18 bosons on Haldane's sphere at 2l = 10 with V₀ and V₂ repulsion

N = 18 bosons share the 11 orbitals of one Landau level on a sphere, a finite shell with l = 5. That is the value 2l = (2/3) N − 2 of the Read–Rezayi ν = 3/2 state. With n_m the number of pairs of angular momentum 2l − m (m even), and Haldane's pseudopotentials V_m as coefficients,
H = n₀ + 0.5 n₂.
Bound the ground-state energy E.

Bounds are rounded outwards (lower ones down, upper ones up), and the certificate's constant down. Gaps come from the printed numbers, and the shares of the excess are rounded to sum to 100%.

The 6 numbers n_m ≥ 0 sum to 153. Spread evenly over the pair states they give 68.39, the mean energy of all 1.3×10⁷ states. The occupations 6 0 0 0 0 0 0 11 0 1 0 of the L_z orbitals give E ≤ 51.48. An unrestricted condensate (60 ms) gives E ≤ 53.91. The best vector in 246,448 occupation states (18 s) gives E ≤ 46.44. Gaps to the best upper bound are given as shares of the 21.95 gained below that mean.

Minimizing ⟨H⟩ over mean n_m, under conditions that every state obeys, bounds E from below. The rank-k density multipole has the square G_k = 18 + 2 Σ R_k(m) n_m ≥ 0, where the 6j symbol in R_k(m) = 11(−1)^m{5 5 10−m; 5 5 k} makes it a polynomial in x = (10 − m)(11 − m)/60 − 1: R₁ = x, R₂ = (60 x² + x − 20)/39.
With G₁ alone, the minimum 32.55 has n₀ ≈ 32.56 and n₄ ≈ 120.44, where R₁ ≈ 0.833, −0.300 and G₁ = 0. Dually, with rounded multipliers, every V_m ≥ 0.2646 + 0.8824 R₁, and Σ R_k n_m ≥ −9, so E ≥ 153·0.2646 − 9·0.8824 ≥ 32.54.
With G₁ and G₂ alone, the minimum 38.26 has n₀ ≈ 38.26, n₄ ≈ 105.50 and n₁₀ = 711/77, where R₂ ≈ 0.577, −0.382, 1.000 and G₁ = G₂ = 0. Dually, again with rounded multipliers, every V_m ≥ 0.3047 + 0.6176 R₁ + 0.3128 R₂, so E ≥ 153·0.3047 − 9·0.9304 ≥ 38.24.
With G₁, …, G₅ alone, the minimum 43.70 has n₀ ≈ 35.19, n₂ ≈ 17.02, n₄ ≈ 69.45 and n₆ ≈ 31.34, where R₅ ≈ 0.058, 0.423, −0.378, 0.256 and G₁ = G₂ = G₅ = 0.
Each row gives the bound, and the multipole that its minimum violates most, both from unrounded n_m.
conditions | E ≥ | gap | worst multipole | time
G_k, k ≤ 1 | 32.55 | 63% | G₅ = −69 | <1 ms
G_k, k ≤ 2 | 38.26 | 37% | G₅ = −76 | <1 ms
G_k, k ≤ 3 | 38.26 | 37% | G₅ = −76 | <1 ms
G_k, k ≤ 4 | 38.26 | 37% | G₅ = −76 | <1 ms
G_k, k ≤ 5 | 43.70 | 12% | all ≥ 0 | <1 ms

A rounded certificate for the full linear program subtracts
0.325 G₁ + 0.085 G₂ + 0.116 G₅
from H, leaving the constant −9.46800 and pair energies ≥ 0.34687. So E ≥ 153·0.34687 − 9.46800 ≥ 43.60. The best trial state's excess of 2.84 over that sits, by unrounded values, in G₅ (53%), G₂ (22%) and n₈ (21%), with the other 4% in smaller terms. The unrounded certificate, which isn't printed, proves the stronger 43.70.

In all, 43.70 ≤ E ≤ 46.44, with the lower bound from the unrounded certificate.

The mean n_m at each optimum, and the structure factor from all the unrounded n_m (uncertified):
m | x | spread evenly | linear program | best trial
0 | 0.83 | 48.68 | 35.19 | 34.04
2 | 0.20 | 39.41 | 17.02 | 24.78
4 | −0.30 | 30.14 | 69.45 | 60.28
6 | −0.67 | 20.86 | 31.34 | 26.88
8 | −0.90 | 11.59 | 0 | 7.00
10 | −1.00 | 2.32 | 0 | 0.02
G_k/18 for k = 1, …, 10, linear program: 0, 0, 5.60, 1.49, 0, 1.52, 2.74, 4.31, 3.59, 1.67.
Best trial: 0.00, 0.41, 4.38, 1.79, 0.72, 1.54, 3.10, 3.58, 3.33, 2.03.

Adding ⟨H⟩ ≤ 46.44 and extremizing each quantity proves that every ground state has 28.33 ≤ ⟨n₀⟩ ≤ 44.96, 2.97 ≤ ⟨n₂⟩ ≤ 36.21, 39.74 ≤ ⟨G₃⟩ ≤ 118.20 and G₁ ≤ 8.44. As L(L + 1) = 30 G₁, its angular momentum is L ≤ 15, out of a possible 90.